Bazley's projection for a perturbed oscillator in two dimensions

(a) A particle in two dimensions has H = −∇² + V with V = V₀ + P, V₀ = r² and P = 1/(r⁴ + r² + 1) (ħ²/2m = 1). E₀ is its lowest energy. Bound E₀ from below using only matrix elements of 1/P.
(b) As in (a), with V₀ = 4r².

Bounds are rounded outwards (lower ones down, upper ones up). Gaps and percentages come from the rounded numbers as printed.

(a) The ground state has no node, so work among radial states. Here ∇²ψ = ψ″ + ψ′/r, with weight r.

With V₀ alone the levels are eₙ = 4n + 2, so E₀ ≥ 2. As P > 0, Cauchy–Schwarz gives P ≥ Σ|φᵢ⟩(M⁻¹)ᵢⱼ⟨φⱼ| over the first few eigenfunctions, with Mᵢⱼ = (φᵢ, φⱼ/P). This leaves all other levels unmoved. Here 1/P = r⁴ + r² + 1. In units of ‖φ₀‖², integrals are averages over e^(−r²), with ⟨rⁿ⁺²⟩/⟨rⁿ⟩ = (n + 2)/2.

Start with φ₀ = e^(−r²/2):
  M₀₀ = ⟨1 + r² + r⁴⟩ = 1 + 1 + 2 = 4
The lowest level moves to 2 + 1/4 = 9/4, which is under e₁ = 6 and so bounds E₀.

Add φ₁ = (1 − r²)e^(−r²/2), of energy 6 and squared norm 1:
  M₀₁ = ⟨1 − r⁶⟩ = 1 − 6 = −5
  M₁₁ = ⟨1 − r² − r⁶ + r⁸⟩ = 1 − 1 − 6 + 24 = 18
On this span the operator is diag(e) + M⁻¹diag(‖φ‖²) = [[112/47, 5/47], [5/47, 286/47]]. Its characteristic equation 47E² − 398E + 681 = 0 has no root below 2.379, which is under e₂ = 10 and so bounds E₀.

Add φ₂ = (1 − 2r² + r⁴/2)e^(−r²/2), of energy 10 and squared norm 1:
  M₀₂ = ⟨1 − r² − r⁴/2 − 3r⁶/2 + r⁸/2⟩ = 1 − 1 − 1 − 9 + 12 = 2
  M₁₂ = ⟨1 − 2r² + r⁴/2 − r⁶ + 2r⁸ − r¹⁰/2⟩ = 1 − 2 + 1 − 6 + 48 − 60 = −18
  M₂₂ = ⟨1 − 3r² + 2r⁴ − r⁶ + 13r⁸/4 − 7r¹⁰/4 + r¹²/4⟩ = 1 − 3 + 4 − 6 + 78 − 210 + 180 = 44
On this span the operator is diag(e) + M⁻¹diag(‖φ‖²) = [[647/265, 46/265, 27/530], [46/265, 1633/265, 31/530], [27/530, 31/530, 10647/1060]]. Its characteristic equation 1060E³ − 19767E² + 107514E − 159841 = 0 has no root below 2.433, which is under e₃ = 14 and so bounds E₀.

Upper bound. Take ψ = (1 + r² + r⁴)φ with φ = e^(−3r²/2), where the prefactor cancels the denominator of P. Averaging over the normalized φ², ⟨rⁿ⁺²⟩/⟨rⁿ⟩ = (n + 2)/6, so ⟨r²⟩ = 1/3, ⟨r⁴⟩ = 2/9, ⟨r⁶⟩ = 2/9, ⟨r⁸⟩ = 8/27 and ⟨r¹⁰⟩ = 40/81. Then
  norm = ⟨r⁸ + 2r⁶ + 3r⁴ + 2r² + 1⟩ = 8/27 + 4/9 + 2/3 + 2/3 + 1 = 83/27
  kinetic = ⟨9r¹⁰ − 6r⁸ + 7r⁶ − 2r⁴ + r²⟩ = 40/9 − 16/9 + 14/9 − 4/9 + 1/3 = 37/9
  potential = ⟨r¹⁰ + 2r⁸ + 3r⁶ + 3r⁴ + 2r² + 1⟩ = 40/81 + 16/27 + 2/3 + 2/3 + 2/3 + 1 = 331/81
and E₀ ≤ (37/9 + 331/81)/(83/27) = 8/3 < 2.667.

So 2.433 ≤ E₀ ≤ 2.667, a gap of 50% of the shift that P causes (0.467). Numerically (uncertified) E₀ ≈ 2.4668. On the same scale the lower bounds 2.000, 2.250, 2.379 and 2.433 miss it by 100%, 46%, 19% and 7.2%, and the upper by 43%.

(b) With V₀ alone the levels are eₙ = 2(4n + 2), so E₀ ≥ 4. Here 1/P = r⁴ + r² + 1. In units of ‖φ₀‖², integrals are averages over e^(−2r²), with ⟨rⁿ⁺²⟩/⟨rⁿ⟩ = (n + 2)/4.

Start with φ₀ = e^(−r²):
  M₀₀ = ⟨1 + r² + r⁴⟩ = 1 + 1/2 + 1/2 = 2
The lowest level moves to 4 + 1/2 = 9/2, which is under e₁ = 12 and so bounds E₀.

Add φ₁ = (1 − 2r²)e^(−r²), of energy 12 and squared norm 1:
  M₀₁ = ⟨1 − r² − r⁴ − 2r⁶⟩ = 1 − 1/2 − 1/2 − 3/2 = −3/2
  M₁₁ = ⟨1 − 3r² + r⁴ + 4r⁸⟩ = 1 − 3/2 + 1/2 + 6 = 6
On this span the operator is diag(e) + M⁻¹diag(‖φ‖²) = [[60/13, 2/13], [2/13, 476/39]]. Its characteristic equation 39E² − 656E + 2196 = 0 has no root below 4.612, which is under e₂ = 20 and so bounds E₀.

Add φ₂ = (1 − 4r² + 2r⁴)e^(−r²), of energy 20 and squared norm 1:
  M₀₂ = ⟨1 − 3r² − r⁴ − 2r⁶ + 2r⁸⟩ = 1 − 3/2 − 1/2 − 3/2 + 3 = 1/2
  M₁₂ = ⟨1 − 5r² + 5r⁴ + 6r⁸ − 4r¹⁰⟩ = 1 − 5/2 + 5/2 + 9 − 15 = −5
  M₂₂ = ⟨1 − 7r² + 13r⁴ − 4r⁶ + 8r⁸ − 12r¹⁰ + 4r¹²⟩ = 1 − 7/2 + 13/2 − 3 + 12 − 45 + 45 = 13
On this span the operator is diag(e) + M⁻¹diag(‖φ‖²) = [[1536/331, 68/331, 18/331], [68/331, 4075/331, 37/331], [18/331, 37/331, 6659/331]]. Its characteristic equation 331E³ − 12270E² + 131772E − 380116 = 0 has no root below 4.6348, which is under e₃ = 28 and so bounds E₀.

Upper bound. Take ψ = (1 + r² + r⁴)φ with φ = e^(−2r²), where the prefactor cancels the denominator of P. Averaging over the normalized φ², ⟨rⁿ⁺²⟩/⟨rⁿ⟩ = (n + 2)/8, so ⟨r²⟩ = 1/4, ⟨r⁴⟩ = 1/8, ⟨r⁶⟩ = 3/32, ⟨r⁸⟩ = 3/32 and ⟨r¹⁰⟩ = 15/128. Then
  norm = ⟨r⁸ + 2r⁶ + 3r⁴ + 2r² + 1⟩ = 3/32 + 3/16 + 3/8 + 1/2 + 1 = 69/32
  kinetic = ⟨16r¹⁰ + 16r⁶ + 4r²⟩ = 15/8 + 3/2 + 1 = 35/8
  potential = ⟨4r¹⁰ + 8r⁸ + 12r⁶ + 9r⁴ + 5r² + 1⟩ = 15/32 + 3/4 + 9/8 + 9/8 + 5/4 + 1 = 183/32
and E₀ ≤ (35/8 + 183/32)/(69/32) = 323/69 < 4.6812.

So 4.6348 ≤ E₀ ≤ 4.6812, a gap of 7.3% of the shift that P causes (0.640). Numerically (uncertified) E₀ ≈ 4.64021. On the same scale the lower bounds 4.0000, 4.5000, 4.6120 and 4.6348 miss it by 100%, 22%, 4.4% and 0.85%, and the upper by 6.4%.